Weighted clusters for the spin-1/2 Heisenberg model on the triangular kagome lattice with centred dodecagons, J = (1, 1, 1, 1)

Spins 1/2 sit on the infinite triangular kagome lattice with centred dodecagons. Its 2D cell has ten sites (A, B1 to B3, C1 to C6), and C4(−1,1) is C4 shifted by (−1,1) cells. Each cell's 30 bonds form four symmetry classes:
class 1, J₁ = 1: B1–C1, B1–C2, B1–C3, B1–C4, B2–C1, B2–C4(−1,1), B2–C5, B2–C6(−1,1), B3–C2(0,−1), B3–C3, B3–C5(0,−1), B3–C6 (making a connected net)
class 2, J₂ = 1: C1–C2, C1–C5, C2–C5, C3–C4, C3–C6, C4–C6 (making triangles)
class 3, J₃ = 1: A–B1, A–B1(−1,0), A–B2, A–B2(0,−1), A–B3, A–B3(−1,1) (spokes, making a connected net)
class 4, J₄ = 1: A–C1, A–C2(−1,0), A–C3, A–C4(−1,0), A–C5(0,−1), A–C6(−1,1) (spokes, making six-arm stars)
H = Σ J Sᵢ·Sⱼ counts each bond once, with ħ = 1. Bound the ground-state energy per site, e.

Bounds are rounded outwards (lower ones down, upper ones up). Unless stated otherwise, gaps and percentages come from the printed numbers.

Let c₁, c₂, c₃, c₄ be the means of ⟨S·S⟩ over each class. Then e = 1.2 c₁ + 0.6 c₂ + 0.6 c₃ + 0.6 c₄. Adding angular momenta shows 2c₁ + c₂ ≥ −3/4 on a triangle (B1, C1, C2), c₁ + c₃ + c₄ ≥ −3/4 on a triangle (A, B2, C1) and 3c₂ ≥ −3/4 on a triangle (C1, C2, C5). Multiplying by 0.3, 0.6 and 0.1 and summing gives e ≥ −0.7500.

Any state bounds e from above. These repeat a unit along the given cell vectors, perhaps with commuting or disjoint gates on top, so that interval arithmetic can evaluate them on the infinite lattice.
optimized unit | repeated by | e ≤
20 unentangled spins | (1,0) (1,−2) | −0.3231
20 spins with 60 commuting gates exp(−iθSᶻSᶻ), one a bond, in local axes | (1,0) (1,−2) | −0.4548
one 16-site and one 4-site cluster | (1,0) (1,−2) | −0.4711
one 10-site cluster joined by two 4-site gates | (1,0) (0,1) | −0.4852

For Anderson's cluster bound, spread one cell's total couplings, 12 for c₁, 6 for c₂, 6 for c₃ and 6 for c₄, over the matching terms in a cluster, to make an operator W. Averaged over its symmetry copies, ⟨W⟩ = 10e in the ground state, so e ≥ λ/10 for its lowest eigenvalue λ. The weights can be tuned, and other terms added with weights that cancel over equivalent places, since neither changes that average. These are six of 48 clusters tried with tuned weights, each the best trade-off of bound and simplicity in its size range, except V, picked as a weaker contrast:
I, C1 with its five neighbours: C1, A, B1, B2, C2, C5
II, C1 with its five neighbours and two further sites: C1, A, B1, B2, C2, C5, C3, C6(−1,1)
III, a class-3 bond with seven of its 14 neighbours and two further sites: A, B1, A(1,0), C1, C3, C2, C4, B2, B3, C5, C6
IV, a class-3 bond with nine of its 14 neighbours and two further sites: A, B1, A(1,0), C1, C3, C2, C4, B2, B3, C5(0,−1), C6(−1,1), C5, C6
V, B1 with its six neighbours and six further sites: B1, A, A(1,0), C1, C2, C3, C4, C5, C6, B2, B3, B3(0,1), B2(1,−1)
VI, a class-3 bond with ten of its 14 neighbours and two further sites: A, B1, A(1,0), B1(−1,0), C1, C3, C2, C4, B2, B3, C5(0,−1), C6(−1,1), C5, C6

The table has certified lower bounds on e, with the number of free weights in brackets. The gap is from a row's best bound to the best trial state's energy, relative to that energy's magnitude, 0.4852.
cluster | sites | bonds by class | equal weights | tuned weights | added pair terms | added four-site terms | gap | seconds
I | 6 | 4+3+2+1 | −0.9355 | −0.6749 (2) | none free | −0.6733 (3) | 39% | <0.1
II | 8 | 6+3+2+3 | −0.7133 | −0.6457 (4) | none free | −0.6456 (6) | 33% | 0.2
III | 11 | 8+6+4+4 | −0.7093 | −0.6109 (8) | −0.6093 (14) | −0.6021 (128) | 24% | 8
IV | 13 | 10+6+4+6 | −0.6766 | −0.5947 (10) | −0.5879 (20) | not run | 21% | 2
V | 13 | 12+6+6+4 | −0.6650 | −0.6004 (4) | −0.5996 (7) | not run | 24% | 0.6
VI | 14 | 10+6+5+6 | −0.7050 | −0.5928 (11) | −0.5854 (24) | not run | 21% | 3
On VI, tuned weights close 51% of the gap from −0.7050 and added pair terms 3.4%.

Number the sites of VI from 1 to 14. Each row's terms share its weight evenly.
for | terms | equal weight | mean in a ground state of that W | tuned weight
c₁ | 2–5, 2–6 | 2.4 | −0.354 | 4.64
c₁ | 2–7, 2–8 | 2.4 | 0.015 | 3.04
c₁ | 5–9, 6–10 | 2.4 | −0.283 | 2.65
c₁ | 9–12, 10–11 | 2.4 | −0.434 | 0.72
c₁ | 9–13, 10–14 | 2.4 | −0.395 | 0.95
c₂ | 5–7, 6–8 | 2 | −0.255 | 3.01
c₂ | 5–13, 6–14 | 2 | 0.097 | 2.12
c₂ | 7–13, 8–14 | 2 | −0.489 | 0.87
c₃ | 1–2 | 1.2 | 0.005 | 2.28
c₃ | 1–4 | 1.2 | −0.552 | 0.3
c₃ | 1–9, 1–10 | 2.4 | 0.038 | 2.79
c₃ | 2–3 | 1.2 | −0.345 | 0.63
c₄ | 1–5, 1–6 | 2 | −0.158 | 4.08
c₄ | 1–11, 1–12 | 2 | −0.207 | 1.48
c₄ | 3–7, 3–8 | 2 | −0.280 | 0.44
Equal weights let c₁ be −0.434 on 9–12 but 0.015 on the equivalent 2–7. Tuning gives these two terms the weights 0.36 and 1.5, and both means become −0.208 in a mixture of the tuned W's lowest states. For total Sᶻ = 0, 1, 2, 3, 4, W's lowest levels are −5.9284, −5.9284, −5.8711, −5.5667, −5.0210, and no other sector goes below the least of them. With these rounded weights, interval Cholesky factorization proves W ≥ −5.9284, so e ≥ −0.5929. The table's −0.5928 comes from a separate certificate, with the weights tuned to seven decimals.

That optimum still tells apart operators that the lattice makes equivalent. Added terms equalize the sets (a), (b) and (c) in turn, each the best of up to four tried, using seven of the 13 further free weights.
set | added terms | mean just before its turn | weight
(a) | S·S on 1–7, 1–8 | 0.113 | 0.68
(a) | S·S on 1–13, 1–14 | 0.091 | 0.85
(a) | S·S on 3–5, 3–6 | 0.135 | −0.77
(a) | S·S on 3–13, 3–14 | −0.032 | −0.76
(b) | S·S on 2–11, 2–12 | 0.041 | 0.14
(b) | S·S on 4–11, 4–12 | 0.130 | 0.17
(b) | S·S on 5–10, 6–9 | −0.022 | −0.31
(c) | S·S on 5–14, 6–13 | −0.048 | 0.17
(c) | S·S on 7–12, 8–11 | −0.142 | −0.2
(c) | S·S on 7–14, 8–13 | −0.069 | 0.03
The 15 earlier weights are now 4.61, 3.2, 2.53, 0.57, 1.09, 2.95, 2.44, 0.61, 2.24, 0.44, 2.48, 0.84, 3.98, 1.65, 0.37. With this rounding, W ≥ −5.8685, so e ≥ −0.5869, a gain of 0.006. With unrounded weights, the three steps bring 47%, 37% and 16% of the gain. The table's −0.5854 comes from a separate certificate, with all 24 free weights tuned to seven decimals.

The best lower bound is the table's entry for VI with added pair terms, whose certificate isn't printed. So −0.5854 ≤ e ≤ −0.4852, which is 0.1621 to 0.2623 below the unentangled state's −0.3231.
uncertified mean | optimum of cluster VI | best trial state | difference × coefficient in e
c₁ | −0.2078 | −0.1812 | 0.0319
c₂ | −0.2123 | −0.2341 | −0.0131
c₃ | −0.1482 | −0.1930 | −0.0269
c₄ | −0.1995 | −0.0194 | 0.1081
The last column adds up to 0.1000, which differs from cluster VI's gap of 0.1002 owing to rounding.

Retuning cluster IV, without added terms, at other values of J₄ gives these bounds, beside its uncertified means:
J₄ | e ≥ | c₁ | c₂ | c₃ | c₄
0.25 | −0.5703 | −0.19 | −0.24 | −0.35 | 0.09
0.5 | −0.5623 | −0.19 | −0.24 | −0.32 | −0.0003
0.75 | −0.5718 | −0.20 | −0.23 | −0.24 | −0.12
1.25 | −0.6269 | −0.22 | −0.20 | −0.11 | −0.24
1.5 | −0.6672 | −0.23 | −0.18 | −0.04 | −0.29
2 | −0.7628 | −0.23 | −0.17 | 0.04 | −0.34
Used as a trial state at another J₄, the original ground state has energy e + (0.6 c₄)(J₄ − 1), which can't be below that row's bound. Since e ≤ −0.4852, J₄ = 2 gives c₄ ≥ (−0.7628 + 0.4852)/0.6 ≥ −0.463 and J₄ = 0.25 gives c₄ ≤ (−0.5703 + 0.4852)/(−0.45) ≤ 0.190.